Handy–Bessis bounds for a superconducting island with Josephson energy −6 cos φ

A superconducting island has H = 4n² + V in units of its charging energy e²/2C, with V = −6 cos φ. The phase φ has period 2π, and n = −i d/dφ counts Cooper pairs, with no cut-off. Bound the lowest level, E₀.

Bounds, including derived ones, are rounded outwards (lower ones down, upper ones up). Widths come from the printed numbers.

The lowest state has no node, so cₜ = ∫ψ cos tφ dφ are the moments of a positive measure. For a test function h, (H − E)h = R with
  R = −4h″ + (−6 cos φ − E)h.
At E = E₀, ∫Rψ dφ = 0. Taking h = cos tφ gives
  −3cₜ₊₁ + [4t² − E]cₜ − 3cₜ₋₁ = 0
With c₀ = 1, in terms of E alone,
  c₁ = −(1/6)E
  c₂ = (−18 − 4E + E²)/18
  c₃ = (−288 − 37E + 20E² − E³)/54
  c₄ = (−10206 − 1008E + 748E² − 56E³ + E⁴)/162
  c₅ = (−650592 − 53973E + 48700E² − 4323E³ + 120E⁴ − E⁵)/486

Their Toeplitz matrix must be positive. Where that fails, some h has R > 0, which the integral above forbids at E₀. At E = −2.86,
  h = 79.8 + 74.5 cos φ + 12 cos 2φ + cos 3φ
  h″ = −74.5 cos φ − 48 cos 2φ − 9 cos 3φ
  R = 4.728 − 3.73 cos φ − 0.18 cos 2φ + 2.86 cos 3φ − 3 cos 4φ
R is positive, with minimum 0.39 at φ ≈ ±1.32. As h > 0 too, the local energy E + R/h exceeds E, and E₀ > −2.86 (Barta).
At E = −2.81,
  h = −78.4 − 75 cos φ − 12 cos 2φ − cos 3φ
  h″ = 75 cos φ + 48 cos 2φ + 9 cos 3φ
  R = 4.696 − 4.35 cos φ + 2.28 cos 2φ − 2.81 cos 3φ + 3 cos 4φ
R is positive, with minimum 0.31 at φ ≈ ±0.654. Here h < 0, so the local energy E + R/h is below E, and E₀ < −2.81.
The table has the best bounds found as more moments are used, each with an exactly checked h. Diagonalization guides the search for E. The interval's width is relative to the first excitation energy, E₁ − E₀ ≈ 6.11.

moments up to | largest parity block | E₀ | width | seconds
harmonic 2 | 2 | [−4.4, 0.1] | 0.74 | 0.02
harmonic 4 | 3 | [−2.855, −2.814] | 0.0067 | 0.02
harmonic 6 | 4 | [−2.834417, −2.834367] | 8.2×10⁻⁶ | 0.02
harmonic 8 | 5 | [−2.83439190, −2.83439188] | 3.3×10⁻⁹ | 0.03

E₀ is concave in the coefficient of cos φ in V, with slope ⟨cos φ⟩. The same method gives E₀ ≥ −3.0451003 at −6.3 and E₀ ≥ −2.626383 at −5.7. The chords to E₀ ≤ −2.83439188 at −6 put ⟨cos φ⟩ in [0.6933, 0.7024], and diagonalization gives 0.6980.

Perturbation theory about the free island multiplies its lowest state by 1 + h₁ + h₂ + …, with
  h₁ = 1.5 cos φ
  h₂ = 0.28125 cos 2φ
Its energy term vanishes at orders 3 and 5. Its partial sums, of the terms as rounded, compare with the best bounds on E₀ as follows.

order | energy term | sum | (sum − nearer bound)/(E₁ − E₀)
0 and 1 | 0 | 0 | 0.46
2 | −4.5 | −4.50 | −0.27
4 | 567/128 ≈ 4.43 | −0.07 | 0.45
6 | −2349/256 ≈ −9.18 | −9.25 | −1.1

Let E* be the lowest level for V = −3 cos φ. With test functions h,
  R = −4h″ + (−3 cos φ − E)h
  −1.5cₜ₊₁ + [4t² − E]cₜ − 1.5cₜ₋₁ = 0
  c₁ = −(1/3)E
  c₂ = (−9 − 8E + 2E²)/9
  c₃ = (−288 − 229E + 80E² − 4E³)/27
At E = −0.94,
  h = 433 + 270 cos φ + 24 cos 2φ + cos 3φ
  h″ = −270 cos φ − 96 cos 2φ − 9 cos 3φ
  R = 2.02 − 1.2 cos φ + 0.06 cos 2φ + 0.94 cos 3φ − 1.5 cos 4φ
R is positive, with minimum 0.13 at φ ≈ ±1.41. Also h > 0, so E* > −0.94.
At E = −0.933,
  h = −431.6 − 270 cos φ − 24 cos 2φ − cos 3φ
  h″ = 270 cos φ + 96 cos 2φ + 9 cos 3φ
  R = 2.3172 − 1.11 cos φ + 0.108 cos 2φ − 0.933 cos 3φ + 1.5 cos 4φ
R is positive, with minimum 0.52 at φ ≈ ±0.652. Here h < 0, so the local energy E + R/h is below E, and E* < −0.933.
Moments up to harmonic 8 put E* in [−0.93681850, −0.93681849], and E* − E₀ in [1.89757338, 1.89757341].